The best order of 7 unequal inverse-square repellers on a ring

7 classical particles move on a circle of radius 1: 3 of kind A (charge q = 3), 3 of kind B (charge q = 4) and 1 of kind C (charge q = 6). A pair at chord distance r adds qq′/r². Find the order in the ground state, and enclose its energy E₀.

Bounds, including the cost of other orders, are rounded outwards (lower ones down, upper ones up), and the closest rival's energy down and its slack up. Percentages come from the printed bounds.

Clusters first. Each pair is best off diametrically opposite, which gives AA 3 × 2.25, AB 9 × 3, AC 3 × 4.5, BB 3 × 4, BC 3 × 6. So E₀ ≥ 77.25. The sum of a triple's three such pair energies has the minimum (certified as below) AAA 9.000 (×1), AAB 10.968 (×9), AAC 14.763 (×3), ABB 13.292 (×9), ABC 17.770 (×9), BBB 16.000 (×1), BBC 21.211 (×3). Each pair lies in 5 triples, and dividing the total by 5 gives E₀ ≥ 102.23. The 35 clusters of 4, divided by 10, give 127.14. The 21 clusters of 5, divided by 10, give 152.05.

In a fixed cyclic order a pair's angle θ stays between 0 and 2π, and with r = 2 sin(θ/2) its energy has a second derivative of at least (1/8)qq′. Under shifts δ with Σqδ = 0, the pairs' Taylor terms ½ × (1/8)qq′(δ − δ′)² add up to (27/16)Σqδ², as Σq = 27. So trial angles with net torques G (per radian) bound their whole order by E ≥ E_trial − Σ (4/27)G²/q. Take ABABBAC at 0, 49.1, 98, 146.9, 199.8, 249.1, 304.5 degrees. For each later particle, a row gives the distance, the pair energy and the torque on that particle, each calculated from the angles.
A₁ | 0.831, 17.3782, 38.045 | 1.509, 3.9502, 3.434 | 1.917, 3.2649, 0.97 | 1.97, 3.0914, −0.54 | 1.647, 3.3168, −2.284 | 0.931, 20.7568, −39.452
B₂ | 0.828, 17.5119, 38.515 | 1.507, 7.044, 6.145 | 1.935, 4.2733, 1.117 | 1.97, 3.0933, −0.545 | 1.582, 9.5841, −7.407
A₃ | 0.828, 17.5119, 38.515 | 1.552, 4.9813, 4.048 | 1.937, 2.3994, 0.618 | 1.947, 4.7495, −1.118
B₄ | 0.891, 20.1617, 40.527 | 1.556, 4.9533, 3.997 | 1.962, 6.2352, 1.235
B₅ | 0.834, 17.2463, 37.582 | 1.584, 9.5712, 7.384
A₆ | 0.93, 20.8258, 39.667
particle | G | slack
A₁ | −0.173 | 0.0015
B₂ | 0.22 | 0.0018
A₃ | −0.114 | 0.00064
B₄ | −0.129 | 0.00062
B₅ | 0.186 | 0.0013
A₆ | −0.299 | 0.0044
C₇ | 0.309 | 0.0024
The rows' pair energies sum to 51.7583 + 41.5066 + 29.6421 + 31.3502 + 26.8175 + 20.8258. The minimum for ABABBAC is therefore in [201.887, 201.901].

trial for ABABBAC | lower | upper | gap/E₀
equal spacing | 171 | 204 | 16%
equilibrium rounded to 5° | 181 | 203 | 11%
equilibrium rounded to 1° | 201.56 | 201.92 | 0.18%
equilibrium rounded to 0.1° | 201.887 | 201.901 | 0.0069%
Measured from the final upper bound, the cluster bounds leave 62%, 49%, 37% and 25%.

The closest rival, AABBBAC, taken at 0, 45.2, 94, 147, 200, 249.3, 304.8, has the torques 0.148, −0.051, 0.051, −0.192, 0.238, 0.003, −0.197, so it can't go below its energy less its slack, 201.9685 − 0.0058 = 201.9627. Certifying all 10 orders (up to rotation and reflection) at their equilibria, in interval arithmetic, took 0.01 s.
rank | order | spacings, each to the nearest degree | E, at least
1 | ABABBAC | 49, 49, 49, 53, 49, 55, 55 | 201.90018
2 | AABBBAC | 45, 49, 53, 53, 49, 55, 55 | 201.9683
3 | ABABABC | 49, 49, 49, 49, 49, 60, 56 | 202.084
4 | AABBABC | 45, 49, 53, 49, 49, 60, 55 | 202.138
5 | AABBACB | 45, 49, 53, 49, 56, 60, 49 | 202.177
6 | AABABBC | 45, 49, 49, 49, 53, 60, 55 | 202.183
7 | AABACBB | 45, 49, 49, 56, 60, 53, 49 | 202.222
8 | AAABBBC | 45, 45, 49, 53, 53, 60, 55 | 202.307
9 | AABABCB | 45, 49, 49, 49, 60, 60, 49 | 202.372
10 | AAABBCB | 45, 45, 49, 53, 60, 60, 49 | 202.530
The first equilibrium's energy is at most 201.90019. So 201.90018 ≤ E₀ ≤ 201.90019, and the ground state is ABABBAC. Any inequivalent order costs at least 0.068 more, about 0.034% of E₀.